Weighted clusters for a compass–Heisenberg-type model on the kagome lattice with fully connected hexagons, K = (−1, −1, −1), J = 0.2

Spins 1/2 with Pauli matrices σ = (X, Y, Z) sit on the infinite kagome lattice with fully connected hexagons. Its 2D cell has three sites (A1 to A3), and A2(0,1) is A2 shifted by (0,1) cells. Each cell's 15 bonds form three symmetry classes:
class 1, K₁ = −1: x-bonds A1–A2, A1–A2(0,1), A1–A3, A1–A3(−1,1), A2–A3, A2–A3(−1,0) (making a connected net)
class 2, K₂ = −1: y-bonds A1–A2(1,0), A1–A2(−1,1), A1–A3(−1,0), A1–A3(0,1), A2–A3(0,−1), A2–A3(−1,1) (second neighbours, making separate nets)
class 3, K₃ = −1: z-bonds A1–A1(1,0), A2–A2(1,−1), A3–A3(0,1) (diameters of the hexagons, making chains)
H = Σ K σᵞᵢσᵞⱼ + J Σ σᵢ·σⱼ counts each bond once, with J = 0.2. Here γ is the bond's own axis. Bound the ground-state energy per site, e.

Bounds are rounded outwards (lower ones down, upper ones up). Gaps and percentages come from the printed numbers.

Let k₁, k₂, k₃ be the means of ⟨σᵞσᵞ⟩ over each class and c₁, c₂, c₃ those of ⟨σ·σ⟩ over each class. Then e = −2k₁ − 2k₂ − k₃ + 0.4 c₁ + 0.4 c₂ + 0.2 c₃. One bond is diagonal in Bell states, with levels 0.4, 1.2, −0.8, −0.8. Term by term, e ≥ −5 × 0.8 = −4.0000.

Any state bounds e from above. These repeat a unit along the given cell vectors, perhaps with commuting or disjoint gates on top, so that interval arithmetic can evaluate them on the infinite lattice.
optimized unit | repeated by | e ≤
nine unentangled spins | (1,1) (1,−2) | −1.8 + 10⁻⁶
nine spins with 45 commuting gates exp(−iθSᶻSᶻ), one a bond, in local axes | (1,1) (1,−2) | −1.9279
one 16-site and one 2-site cluster | (3,−3) (1,1) | −1.8734
one 16-site and one 2-site cluster joined by four 4-site gates | (3,−3) (1,1) | −1.9157

For Anderson's cluster bound, spread one cell's total couplings, −6 for k₁, −6 for k₂, −3 for k₃, 1.2 for c₁, 1.2 for c₂ and 0.6 for c₃, over the matching terms in a cluster, to make an operator W. Averaged over its symmetry copies, ⟨W⟩ = 3e in the ground state, so e ≥ λ/3 for its lowest eigenvalue λ. The weights can be tuned, and other terms added with weights that cancel over equivalent places, since neither changes that average. These are six of 50 clusters tried with tuned weights, each the best trade-off of bound and simplicity in its size range, except II, picked as a weaker contrast:
I, a triangle with two of its 17 neighbours: A1, A3, A1(1,0), A2(1,0), A2
II, a 6-site simplex: A1, A3, A1(1,0), A2(1,0), A2(0,1), A3(0,1)
III, a 6-site simplex with one of its 24 neighbours: A1, A3, A1(1,0), A2(1,0), A2(0,1), A3(0,1), A2
IV, a 5-site simplex with four of its 22 neighbours: A1, A3, A1(1,0), A2(1,0), A3(0,1), A2(0,1), A2(2,−1), A3(1,0), A1(1,−1)
V, A1 with its ten neighbours: A1, A1(1,0), A1(−1,0), A2, A3, A2(0,1), A3(−1,1), A2(1,0), A3(−1,0), A3(0,1), A2(−1,1)
VI, a tetrahedron with eight of its 20 neighbours and two further sites: A1, A3, A1(1,0), A3(0,1), A2(1,0), A2(0,1), A2, A2(1,1), A2(2,−1), A2(−1,2), A1(0,1), A3(1,0), A1(1,−1), A3(−1,1)

The table has certified lower bounds on e, with the number of free weights in brackets. The gap is from a row's best bound to the best trial state's energy, relative to that energy's magnitude, 1.9279.
cluster | sites | bonds by class | equal weights | tuned weights | added pair terms | added four-site terms | gap | seconds
I | 5 | 5+2+1 | −2.4245 | −2.2530 (10) | −2.2178 (20) | −2.2154 (26) | 15% | 0.2
II | 6 | 6+6+3 | −2.3534 | none free | none free | none free | 22% | 0.2
III | 7 | 8+6+3 | −2.2905 | −2.0714 (14) | −2.0543 (28) | −2.0494 (157) | 6.3% | 2
IV | 9 | 10+9+4 | −2.2163 | −2.0254 (22) | −1.9962 (53) | not run | 3.5% | 6
V | 11 | 14+12+6 | −2.2137 | −1.9898 (14) | −1.9681 (34) | not run | 2.1% | 7
VI | 14 | 18+16+5 | −2.1246 | −1.9820 (20) | −1.9700 (61)* | not run | 2.2% | 83
A * marks a search that stopped early. On V, tuned weights close 78% of the gap from −2.2137 and added pair terms 7.6%. The 5 sites of I beat the 6 of II by 0.138.

Number the sites of I from 1 to 5. Each row's terms share its weight evenly.
for | terms | equal weight | mean in a ground state of that W | tuned weight
k₁ | 1–2 | −1.2 | 0.272 | −1.75
k₁ | 1–5 | −1.2 | 0.368 | −1.82
k₁ | 2–4 | −1.2 | 0.460 | −1.1
k₁ | 2–5 | −1.2 | 0.503 | −1.14
k₁ | 3–4 | −1.2 | 0.273 | −0.19
k₂ | 1–4 | −3 | 0.810 | −4.4
k₂ | 2–3 | −3 | 0.783 | −1.6
k₃ | 1–3 | −3 | 0.433 | −3
c₁ | 1–2 | 0.24 | −0.426 | 0.23
c₁ | 1–5 | 0.24 | 0.330 | 0.69
c₁ | 2–4 | 0.24 | −0.045 | 0.21
c₁ | 2–5 | 0.24 | 0.478 | 0.6
c₁ | 3–4 | 0.24 | −0.401 | −0.53
c₂ | 1–4 | 0.6 | 0.954 | 1.53
c₂ | 2–3 | 0.6 | 0.835 | −0.33
c₃ | 1–3 | 0.6 | −0.004 | 0.6
Equal weights let k₁ be 0.272 on 1–2 but 0.503 on the equivalent 2–5. Tuning gives these two terms the weights −1.8 and −1.1, and both means become 0.349 in a mixture of the tuned W's lowest states. With these rounded weights, interval Cholesky factorization proves W ≥ −6.7618, so e ≥ −2.2540. The table's −2.2530 comes from a separate certificate, with the weights tuned to seven decimals.

That optimum still tells apart operators that the lattice makes equivalent. Added terms equalize the set below, the best of up to four tried, using four of the ten further free weights.
added terms | mean beforehand | weight
Z₁Z₂ | 0.163 | −0.498
Z₁Z₅ | −0.166 | −0.171
Z₂Z₄ | 0.224 | 0.392
Z₂Z₅ | −0.122 | −0.266
Z₃Z₄ | 0.265 | 0.543
The 16 earlier weights are now −2.134, −1.68, −1.183, −0.723, −0.28, −4.259, −1.741, −3, 0.644, 0.57, 0.3, 0.473, −0.787, 1.135, 0.065, 0.6. With this rounding, W ≥ −6.6538, so e ≥ −2.2180, a gain of 0.036. The table's −2.2178 comes from a separate certificate, with all 20 free weights tuned to seven decimals.

The best lower bound is the table's entry for V with added pair terms, whose certificate isn't printed. So −1.9681 ≤ e ≤ −1.9279, which is 0.1279 to 0.1681 below the unentangled state's −1.8.
uncertified mean | optimum of cluster V | best trial state | difference × coefficient in e
k₁ | 0.1549 | 0.1133 | 0.0832
k₂ | 0.8719 | 0.9259 | −0.1080
k₃ | 0.1795 | 0.0987 | 0.0808
c₁ | −0.1556 | −0.2012 | −0.0182
c₂ | 0.8726 | 0.9315 | 0.0236
c₃ | −0.1090 | −0.2151 | −0.0212
The last column adds up to 0.0402, which is cluster V's gap.

Retuning cluster V, without added terms, at other values of J gives these bounds, beside some of its uncertified means:
J | e ≥ | c₁ | c₂ | c₃
−0.4 | −4.2127 | 0.96 | 0.97 | 0.98
−0.2 | −3.2589 | 0.90 | 0.96 | 0.95
0 | −2.3973 | 0.48 | 0.94 | 0.58
0.4 | −1.7926 | −0.24 | 0.73 | −0.32
0.6 | −1.8274 | −0.14 | 0.11 | −1.17
1 | −2.4677 | −0.18 | 0.02 | −1.51
Used as a trial state at another J, the original ground state has energy e + (2c₁ + 2c₂ + c₃)(J − 0.2), which can't be below that row's bound. Since e ≤ −1.9279, J = 0.4 gives 2c₁ + 2c₂ + c₃ ≥ (−1.7926 + 1.9279)/0.2 ≥ 0.676 and J = 0 gives 2c₁ + 2c₂ + c₃ ≤ (−2.3973 + 1.9279)/(−0.2) ≤ 2.347.